The dipole moment μ_z of biuret from density matrices under an energy cap

Biuret, C₂H₅N₃O₂, has the SMILES NC(=O)NC(N)=O, whose order numbers its heavy atoms. It is held planar, with these (y, z) in Å: N1 (−0.80, 2.09), C2 (0.04, 1.01), O3 (1.26, 1.13), N4 (−0.62, −0.22), C5 (−0.07, −1.52), N6 (1.28, −1.58), O7 (−0.83, −2.48), H on N1 (−1.80, 2.04), H on N1 (−0.36, 3.00), H on N6 (1.71, −2.49), H on N6 (1.83, −0.72). The other hydrogens lie on the outer bisectors, with N–H = 1.01 Å. Ĥ is the Coulomb Hamiltonian of 10 π electrons (44 more are frozen) in 7 orbitals: π₁² π₂² π₃² π₄² π₅² of Hartree–Fock (RHF) in cc-pVDZ, and the 2 virtual π combinations closest to the STO-3G space. Its rounded integrals define a finite-basis problem, not the continuum one. Energies are in mEh, with totals counted from E(RHF) = −391.821 Eh. The Fock levels are π₁ −641, π₂ −571 (24% on C5), π₃ −439 (54% on N1), π₄ −432 (57% on N4), π₅ −405 (49% on N6), π₆ 252 (40% on C2) and π₇ 343 (38% on C5). Percentages are uncertified weights of orbitals on atoms and, below, of vectors in excitations i → a of the RHF determinant (only the largest are listed).

ψ is the lowest of 196 ¹A′ states (in Cs), and A is the dipole moment μ_z, Σqz over all charges q, about the centre of nuclear charge (in D). Operators are projected on these states. Enclose ⟨A⟩ in ψ by semidefinite programs over the 665 elements of the one- and two-electron density matrices, given the electron number N, the spin S and an upper bound U on the energy. Bounds are rounded outwards. Widths are taken from the printed bounds; other table entries, intermediate steps and diagnostics use unrounded values.

The one-electron matrix of A has the rounded eigenvalues −10.96, −6.32, −5.76, 0.13, 6.45, 6.68, 10.92, and the frozen electrons add 3.60. Filling the unrounded ones from either end with 5 pairs gives A₋ = −29.4 ≤ A ≤ A₊ = 40.5. Shell by shell, RHF gives 3.598 (frozen electrons) − 2×1.661 (π₁) + 2×1.848 (π₂) − 2×8.298 (π₃) + 2×0.156 (π₄) + 2×7.964 (π₅) ≈ 3.62. Every state has ⟨O†O⟩ ≥ 0 for O ~ aa (D), a†a† (Q) and a†a (G), and ⟨O†O + OO†⟩ ≥ 0 for aaa (T1). For O ~ a†a that keep its spin and spatial symmetry, the eigenstate ψ also obeys 21 Brillouin equations ⟨[Ĥ, O]⟩ = 0 (B) and, being the lowest, stability, ⟨[O†, [Ĥ, O]]⟩ ≥ 0 (St). So ⟨A⟩ lies between the extremes of A over all density matrices that pass these tests and have ⟨Ĥ⟩ ≤ U; no gap is needed. With U = −34.28, from full CI, verified dual solutions give these intervals, whose widths are in units of 0.213, the distance from RHF's 3.617 to the uncertified true 3.404:
conditions | largest block | seconds | energy ≥ | ⟨A⟩ | width
D and occupations ≤ 2 | 28 | 0.37 | −4011 | [−29.4, 40.5] | 330
DQ | 28 | 0.69 | −46 | [1.7, 5.1] | 16
DQG | 49 | 1.7 | −35.4 | [2.93, 3.88] | 4.5
DQG + B | 49 | 1.9 | −35.4 | [3.20, 3.60] | 1.9
DQG + T1 | 112 | 4.8 | −34.79 | [3.08, 3.72] | 3.0
DQG + T1 + B | 112 | 2.6 | −34.79 | [3.26, 3.54] | 1.3

B removes 58% of the DQG width. It cannot raise the energy bound, since the relaxed set is closed under orbital rotations. T1 takes the distance from that bound to U from 1.12 to 0.51, for which a square-root law predicts a width of 0.95×√(0.51/1.12) ≈ 0.64; it is 0.64. Keeping occupations between 0 and 2, DQG + B gives [3.16, 3.63] without D, [1.7, 5.2] without Q and [2.5, 4.3] without G.

On states of this N and S, with the squares O†O sorted by O's spin, the DQG certificates read, with rounded multipliers, A − 2.93 ⪰ 0.216(U − Ĥ) + squares, whose mean in ψ includes 38% from singlet G, 20% from singlet Q and 19% from triplet Q; and 3.88 − A ⪰ 0.218(U − Ĥ) + squares, whose mean in ψ includes 41% from singlet G, 19% from triplet Q and 18% from singlet Q. DQG's extreme one-electron density matrices (uncertified) differ most in:
element | of A | at the minimum | in ψ | at the maximum
π₄–π₆ | 2.62 | −0.061 | −0.004 | 0.053
π₅–π₆ | 1.24 | −0.038 | −0.012 | 0.011
π₅–π₇ | 0.92 | −0.031 | −0.021 | −0.004
π₃–π₆ | 0.7 | −0.038 | −0.025 | −0.012
The minimum has |⟨[Ĥ, O]⟩| = 48 for the rotation of π₄ into π₆, and a violated doublet T1 condition, led by a(π₄) a(π₇) a(π₆). The maximum has |⟨[Ĥ, O]⟩| = 48 for the rotation of π₄ into π₆, and a violated doublet T1 condition, led by a(π₄) a(π₇) a(π₆).

Looser caps give these intervals, beside the extremes over genuine states under the same cap:
cap U | all ¹A′ states (uncertified) | DQG | DQG + B | DQG + B + St
none | – | [−29.4, 40.5] | [−28.7, 40.0] | [−14.7, 23.6]
0 (RHF) | [0.7, 6.1] | [0.6, 6.3] | [1.9, 4.9] | [1.9, 4.9]
−33.6 (CISD) | [3.03, 3.78] | [2.8, 4.1] | [3.15, 3.65] | [3.15, 3.65]
−34.28 (full CI) | [3.365, 3.443] | [2.93, 3.88] | [3.20, 3.60] | [3.20, 3.60]

Under the RHF and CISD caps, DQG + B gives a narrower interval than perfect knowledge of which density matrices belong to states would. With no cap, B and St leave 55% of DQG's interval, and B alone 98%. The RHF value, 3.617, is first excluded by DQG + B, and DQG + T1 + B proves that correlation in this space lowers ⟨A⟩ by 0.07 to 0.36 D. ⟨A⟩ is positive, as DQ is the first to prove.